Grand potential of free fermions on a two-dimensional net with coordination 2, 3, 4 and 5 at T = 1/4

The infinite net has sites A, B, C and D in each cell (r₁,r₂). The bonds are A–B, A–D, A–D(−1,0), B–C, C–C(0,1), C–D, D–D(0,1) and their translates, where a bare letter means cell 0. Spinless fermions hop with the one-particle matrix h, whose elements are −1 on every bond, at zero chemical potential. With Boltzmann's constant 1, bound W = −T ln 2 − Ω, where Ω is the grand potential per site.

Bounds are rounded outwards (lower ones down, upper ones up), and the gaps between them come from the printed numbers.

Over h's eigenvalues ε, Ω = ⟨ε⟩/2 − T⟨ln 2cosh(ε/2T)⟩. So W is the mean of g(x) = (1/4) ln cosh(2√x) over the spectrum of x = h². As a sum of T ln(1 + x/ν²) over Matsubara frequencies ν, g has derivatives of alternating sign. The absolute entries of h map the site weights (2, 1, 2, 3) to (7, 4, 8, 12), at most 4 times as much, so x ≤ 16.

Summing the squares in a row of hᵏ gives the diagonal of h²ᵏ.
At A, h²: 3×1² = 3; h⁴: 3² + 2² + 7×1² = 20; h⁶: 8² + 7² + 5² + 2×3² + 5×2² + 11×1² = 187; h⁸: 20² + 19² + 2×15² + 3×13² + 2×10² + 2×5² + 2×4² + 4×3² + 7×2² + 13×1² = 2077.
At B, h²: 2×1² = 2; h⁴: 2×2² + 3×1² = 11; h⁶: 6² + 5² + 2×3² + 2² + 8×1² = 91; h⁸: 19² + 3×11² + 9² + 2×5² + 2×4² + 2×3² + 5×2² + 9×1² = 934.
At C, h²: 4×1² = 4; h⁴: 4² + 3×2² + 5×1² = 33; h⁶: 11² + 2×8² + 6² + 4×3² + 3×2² + 6×1² = 339; h⁸: 33² + 2×27² + 19² + 3×13² + 2×11² + 2×5² + 4×4² + 4×3² + 5×2² + 5×1² = 3832.
At D, h²: 5×1² = 5; h⁴: 5² + 3×2² + 9×1² = 46; h⁶: 11² + 2×10² + 8² + 7² + 4×3² + 5×2² + 11×1² = 501; h⁸: 46² + 2×27² + 19² + 2×16² + 2×15² + 2×14² + 2×13² + 9² + 2×5² + 4×4² + 6×3² + 5×2² + 11×1² = 5907.

For k = 0, 1, …, the moments mₖ = ⟨xᵏ⟩ begin 1, 7/2, 55/2, 559/2, 6375/2, 38626, 972541/2, 12579665/2. The means of (16 − x)xᵏ begin 25/2, 57/2, 321/2, 2569/2, 12374, 263491/2.

A Gauss, Radau or Lobatto rule replaces the spectrum by a few weighted nodes with the same moments up to order K, fixing none, one or both ends of x's range as nodes. The others are the roots of a polynomial that is orthogonal under the weight which vanishes at those ends. The rule integrates a Hermite interpolant of g, whose remainder has one sign, so rules with a node at 0 give lower bounds and the others upper bounds.
K = 1: Lobatto gives (25/32) g(0) + (7/32) g(16), so W ≥ 0.399.
   Gauss gives g(7/2), so W ≤ 0.763.
K = 2: Radau gives (61/110) g(0) + (49/110) g(55/7), so W ≥ 0.547.
   Radau gives (625/686) g(57/25) + (61/686) g(16) ≈ 0.531 + 0.162, so W ≤ 0.693.
K = 3: Lobatto gives (199/428) g(0) + 0.4881 g(107/19) + (37/788) g(16) ≈ 0 + 0.4946 + 0.0858, so W ≥ 0.580.
   Gauss, from the roots of 61x² − 733x + 888, gives 0.7702 g(1.367) + 0.2298 g(10.65) ≈ 0.319 + 0.335, so W ≤ 0.654.
K = 4: Radau, from the roots of 111x² − 1735x + 4768, gives (437/1192) g(0) + 0.4870 g(3.558) + 0.1464 g(12.07) ≈ 0 + 0.3750 + 0.2289, so W ≥ 0.603.
   Radau, from the roots of 597x² − 5741x + 5424, gives 0.7008 g(1.062) + 0.2729 g(8.554) + 0.02633 g(16) ≈ 0.2425 + 0.3518 + 0.0481, so W ≤ 0.643.
K = 5: Lobatto, from the roots of 43392x² − 585987x + 1344347, gives 0.3286 g(0) + 0.4812 g(2.930) + 0.1756 g(10.57) + 0.01460 g(16) ≈ 0 + 0.3286 + 0.2550 + 0.0267, so W ≥ 0.610.
   Gauss, from the roots of 27968x³ − 535889x² + 2387761x − 1437272, gives 0.5899 g(0.7113) + 0.3031 g(5.641) + 0.10702 g(12.809) ≈ 0.1515 + 0.3074 + 0.1730, so W ≤ 0.632.
K = 6: Radau, from the roots of 1437272x³ − 34526648x² + 231923889x − 374003809, gives 0.29421 g(0) + 0.4559285 g(2.360766) + 0.17802 g(8.170) + 0.071838 g(13.49) ≈ 0 + 0.271 + 0.224 + 0.119, so W ≥ 0.614.
   Radau, from the roots of 14136248x³ − 233280920x² + 845486319x − 385022639, gives 0.5199 g(0.5306) + 0.33265 g(4.459) + 0.13771 g(11.51) + 0.0097162 g(16) ≈ 0.106 + 0.294 + 0.210 + 0.018, so W ≤ 0.628.

Gaps are relative to the last row's midpoint, W ≈ 0.619, and some odd K are skipped.
K | W ≥ | W ≤ | gap/W
6 | 0.614 | 0.628 | 2.3%
7 | 0.6160 | 0.6233 | 1.2%
8 | 0.6174 | 0.6219 | 0.73%
10 | 0.6185 | 0.6202 | 0.27%
12 | 0.61901 | 0.61962 | 0.099%
14 | 0.61920 | 0.61944 | 0.039%
16 | 0.619277 | 0.619372 | 0.015%
18 | 0.619306 | 0.619345 | 0.0063%
20 | 0.619317 | 0.619334 | 0.0027%
These rules and 20 exact moments took 0.2 s. The high-temperature series begins 7/4 − 55/6 + 4472/45 − 28900/21 ≈ −1284, with growing terms. Over a range of T, K = 8 gives:
T | W ≥ | W ≤
1 | 0.347982 | 0.347984
1/2 | 0.50305 | 0.50327
1/4 | 0.6174 | 0.6219
1/8 | 0.681 | 0.698
1/16 | 0.713 | 0.741

Now reverse the hopping's sign on the bond A–D and its translates.
At A, h²: 3×1² = 3; h⁴: 3² + 7×1² = 16; h⁶: 7² + 6² + 3² + 4×2² + 13×1² = 123.
At B, h²: 2×1² = 2; h⁴: 2² + 3×1² = 7; h⁶: 4² + 3² + 10×1² = 35.
At C, h²: 4×1² = 4; h⁴: 4² + 2×2² + 5×1² = 29; h⁶: 9² + 2×8² + 4² + 2×3² + 2×2² + 8×1² = 259.
At D, h²: 5×1² = 5; h⁴: 5² + 2×2² + 9×1² = 42; h⁶: 2×10² + 9² + 7² + 6² + 2×3² + 4×2² + 13×1² = 413.
The moments become 1, 7/2, 47/2, 415/2, 4183/2, 22556, …, first differing at m₂. With the same K for both models, it takes K = 4 to prove that this lowers Ω, by W ≥ 0.6432 against the old bound to more digits, W ≤ 0.6424.